Two strictly correlated electrons in a nanocrystal of 9 cubes

In continuous space, the density ρ is constant on unit cubes, listed with their lowest corners: A (0,0,0) 0.2, B (0,1,0) 0.3, C (1,1,0) 0.2, D (1,0,1) 0.2, E (0,1,1) 0.5, F (1,1,1) 0.2, G (2,1,1) 0.1, H (2,2,1) 0.1, J (1,1,2) 0.2. Pairs at distance d repel with w = 1/√(d² + 1). V is the least mean repulsion of any plan, a joint distribution of the 2 positions with density ρ.

Bounds on V are rounded outwards (lower ones down, upper ones up), and the constant κ is rounded up. Gaps come from the printed numbers.

With ∫rρ = (2.2, 2.7, 2.5) and ∫r²ρ = 11.80, the mean d² of a pair is at most 2(11.80 − 18.38/2) = 5.22, which would need a fixed centre of mass. As w is falling and convex in d², V ≥ 0.400.

A plan on cell centres becomes a continuous one, with the same distances, when all particles slide together across their cells. This one gives V ≤ 0.491:
probability | cells | d² | repulsion, rounded
0.2 | AF | 3 | 0.500
0.1 | BD | 3 | 0.500
0.2 | BJ | 5 | 0.408
0.2 | CE | 2 | 0.577
0.1 | DE | 2 | 0.577
0.1 | EG | 4 | 0.447
0.1 | EH | 5 | 0.408

For a lower bound, take any plan and round each coordinate up or down at random, independently and without bias, to a mesh of spacing h. That adds a variance of h²/6 on average, so if w″ ≤ κ the repulsion rises by at most κh²/6 for each pair and axis, or κh²/2 in all. Here w″ peaks at d² = 1.5, and κ = 0.203 suffices. Whatever the plan, each cell's weight goes equally to its corners, giving node occupations m. So for any potential u on the nodes, the rounded plan costs at least the mesh bound, Σmu + min(repulsion − Σu), minimized over all their configurations. For h = 1, with an optimal u rounded:
y = 0, z = 0, x = 0, 1: m = 0.025, 0.025; u = 0.111, 0.128
y = 1, z = 0, x = 0, 1, 2: m = 0.0625, 0.0875, 0.025; u = 0.165, 0.203, 0.154
y = 2, z = 0, x = 0, 1, 2: m = 0.0375, 0.0625, 0.025; u = 0.135, 0.165, 0.135
y = 0, z = 1, x = 0, 1, 2: m = 0.025, 0.05, 0.025; u = 0.141, 0.18, 0.141
y = 1, z = 1, x = 0, 1, 2, 3: m = 0.125, 0.2, 0.0875, 0.0125; u = 0.227, 0.334, 0.216, 0.107
y = 2, z = 1, x = 0, 1, 2, 3: m = 0.1, 0.15, 0.075, 0.025; u = 0.21, 0.285, 0.199, 0.092
y = 3, z = 1, x = 2, 3: m = 0.0125, 0.0125; u = 0.092, 0.017
y = 0, z = 2, x = 1, 2: m = 0.025, 0.025; u = 0.141, 0.111
y = 1, z = 2, x = 0, 1, 2, 3: m = 0.0625, 0.1375, 0.0875, 0.0125; u = 0.197, 0.26, 0.186, 0.092
y = 2, z = 2, x = 0, 1, 2, 3: m = 0.0625, 0.1125, 0.075, 0.025; u = 0.18, 0.223, 0.168, 0.062
y = 3, z = 2, x = 2, 3: m = 0.0125, 0.0125; u = 0.062, 0
y = 1, z = 3, x = 1, 2: m = 0.025, 0.025; u = 0.131, 0.092
y = 2, z = 3, x = 1, 2: m = 0.025, 0.025; u = 0.092, 0.062
Rounded down, Σmu is 0.4029 and the minimum is −0.0181, with particles at (0, 0, 0) and (1, 2, 1).

Finer meshes, with upper bounds from sliding plans across cells of side h (the best of which stands for V in gap/V), give
h | nodes | mesh bound | κh²/2, rounded up | V ≥ | V ≤ | gap/V | time
1 | 37 | 0.384 | 0.102 | 0.282 | 0.491 | 48% | 0.02 s
1/2 | 163 | 0.418 | 0.026 | 0.392 | 0.446 | 12% | 0.05 s
1/3 | 433 | 0.4250 | 0.0113 | 0.4137 | 0.4375 | 5.5% | 0.2 s
1/4 | 901 | 0.4275 | 0.0064 | 0.4211 | 0.4348 | 3.2% | 1 s

Averages over the finest plan (uncertified):
one electron in | its partner's position | distance
A, around (0.5, 0.5, 0.5) | (1.3, 1.8, 1.7) | 2.1
B, around (0.5, 1.5, 0.5) | (1.6, 1.2, 2.1) | 2.1
C, around (1.5, 1.5, 0.5) | (0.6, 1.3, 1.9) | 1.9
D, around (1.5, 0.5, 1.5) | (0.6, 1.9, 1.0) | 2.0
E, around (0.5, 1.5, 1.5) | (1.8, 1.3, 1.0) | 2.0
F, around (1.5, 1.5, 1.5) | (0.3, 1.0, 0.7) | 2.0
G, around (2.5, 1.5, 1.5) | (0.3, 1.4, 1.2) | 2.3
H, around (2.5, 2.5, 1.5) | (0.7, 1.1, 1.2) | 2.4
J, around (1.5, 1.5, 2.5) | (0.7, 1.3, 0.5) | 2.3